Seven spin-½ electrons on Haldane's sphere at 2l = 7 with V₁ repulsion, total spin 5/2

N = 7 spin-½ electrons share the 8 orbitals of one Landau level on a sphere, a finite shell with l = 7/2. That is one flux quantum above the value 2l = N − 1 of the ferromagnetic ν = 1 state. With n_m the number of pairs of angular momentum 2l − m (spin triplets for odd m, singlets otherwise), and Haldane's pseudopotentials V_m as coefficients,
H = n₁.
Bound the lowest energy E with total spin S = 5/2.

After allowing for any numerical error, bounds are rounded outwards (lower ones down, upper ones up), and the certificate's constant down. Gaps come from the printed numbers, and the shares of the excess are rounded to sum to 100%.

The 8 numbers n_m ≥ 0 sum to 21, of which S(S + 1)/2 + 3N(N − 2)/8 = 35/2 are triplets. Spread evenly over the pair states they give 8.125, the mean energy of all 216 states with S = S_z = 5/2. The best S = 5/2 vector in 22 occupation states (10 ms) gives E ≤ 6.599. Gaps to the upper bound are given as shares of the 1.526 gained below that mean.

Minimizing ⟨H⟩ over mean n_m, under conditions that every state obeys, bounds E from below. The rank-k density multipole has the square G_k = 7 + 2 Σ R_k(m) n_m ≥ 0, where the 6j symbol in R_k(m) = 8(−1)^m{7/2 7/2 7−m; 7/2 7/2 k} makes it a polynomial in x = (7 − m)(8 − m)/31.5 − 1: R₁ = x, R₂ = (63 x² + 2 x − 21)/40. The spin density gives G′_k = 21 + 2 (Σ_triplet − 3 Σ_singlet) R_k n_m ≥ 0.
With G₁ alone, the minimum 0.238 has n₀ = 3.5, n₁ = 21/88 and n₃ ≈ 17.26, where R₁ ≈ 0.778, 0.333, −0.365 and G₁ = 0.
With G₁ and G₂ alone, the minimum 0.715 has n₀ = 3.5, n₁ = 63/88, n₃ ≈ 16.26 and n₇ = 0.525, where R₂ ≈ 0.467, −0.333, −0.333, 1.000 and G₁ = G₂ = 0.
With G₁, …, G₅ alone, the minimum 2.496 has n₀ = 3.5, n₁ ≈ 2.4968, n₃ = 126/11 and n₅ ≈ 3.55, where R₅ ≈ 0.016, −0.124, −0.446, 0.524 and G₁ = G₅ = 0.
With G₁, …, G₆ alone, the minimum 3.484 has n₀ = 3.5, n₁ ≈ 3.484, n₃ ≈ 9.32, n₅ ≈ 3.76 and n₇ ≈ 0.940, where R₆ ≈ 0.002, −0.026, −0.333, −0.333, 1.000 and G₁ = G₅ = G₆ = 0.
Each row gives the bound, and the multipole that its minimum violates most (relative to its constant term), both from unrounded n_m.
conditions | E ≥ | gap | worst multipole | time
G_k, k ≤ 1 | 0.238 | 417% | G₅ = −8.3 | <1 ms
G_k, k ≤ 2 | 0.715 | 386% | G₅ = −8.6 | <1 ms
G_k, k ≤ 3 | 0.715 | 386% | G₅ = −8.6 | <1 ms
G_k, k ≤ 4 | 0.715 | 386% | G₅ = −8.6 | <1 ms
G_k, k ≤ 5 | 2.496 | 269% | G₆ = −3.1 | <1 ms
G_k, k ≤ 6 | 3.484 | 204% | G′₁ = −7.8 | 1 ms
all G_k, G′_k | 4.140 | 161% | all ≥ 0 | 2 ms

A rounded certificate for the full linear program subtracts
0.3912 G₁ + 0.218 G₅ + 0.3171 G₆ + 0.0844 G′₁ + 0.9763 (triplets − 35/2)
from H, leaving the constant 8.82875 and pair energies ≥ −0.22332. So E ≥ −21·0.22332 + 8.82875 ≥ 4.139. The best trial state's excess of 2.460 over that sits, by unrounded values, in G′₁ (50%), n₆ (19%), G₆ (15%) and G₅ (14%), with the other 2% in smaller terms. The unrounded certificate, which isn't printed, proves the stronger 4.140.

For cubic O, O†O + OO† has no three-body part, so it constrains the n_m too. Its positivity for O = a†a†a† (T1: 16 blocks up to 3×3, 30 ms) gives 4.751 (gap 121%). Adding O = a†a†a (T2: 21 blocks up to 8×8, 70 ms) gives 5.494 (gap 72%). In all, 5.494 ≤ E ≤ 6.599, with the lower bound from the run with T2, whose own certificate isn't printed.

The mean n_m at each optimum, and the structure factor from all the unrounded n_m (uncertified):
m | x | spread evenly | linear program | + T1, T2 | best trial
0 | 0.78 | 1.46 | 2.32 | 1.68 | 1.21
1 | 0.33 | 8.13 | 4.14 | 5.49 | 6.60
2 | −0.05 | 1.07 | 1.18 | 0.91 | 1.10
3 | −0.37 | 5.63 | 9.71 | 8.42 | 7.43
4 | −0.62 | 0.68 | 0 | 0.90 | 0.54
5 | −0.81 | 3.13 | 2.97 | 3.26 | 2.98
6 | −0.94 | 0.29 | 0 | 0.00 | 0.65
7 | −1.00 | 0.63 | 0.68 | 0.33 | 0.50
G_k/7 for k = 1, …, 7, linear program: 0, 0.41, 1.50, 1.02, 0, 0, 0.22.
+ T1, T2: 0.00, 0.30, 1.31, 0.56, 0.23, 0.11, 0.36.
Best trial: 0.01, 0.36, 0.79, 0.63, 0.23, 0.16, 0.49.

The same conditions, spin by spin:
S | E ≥ | E ≤
1/2 | 1.741 | 2.192
3/2 | 3.120 | 4.188
5/2 | 5.494 | 6.599
7/2 | 8.906 | 9.751
So the ground state has S = 1/2. A Zeeman term −B S_z forces S = 7/2 when B > 4.257, and can't when 0 ≤ B < 2.359.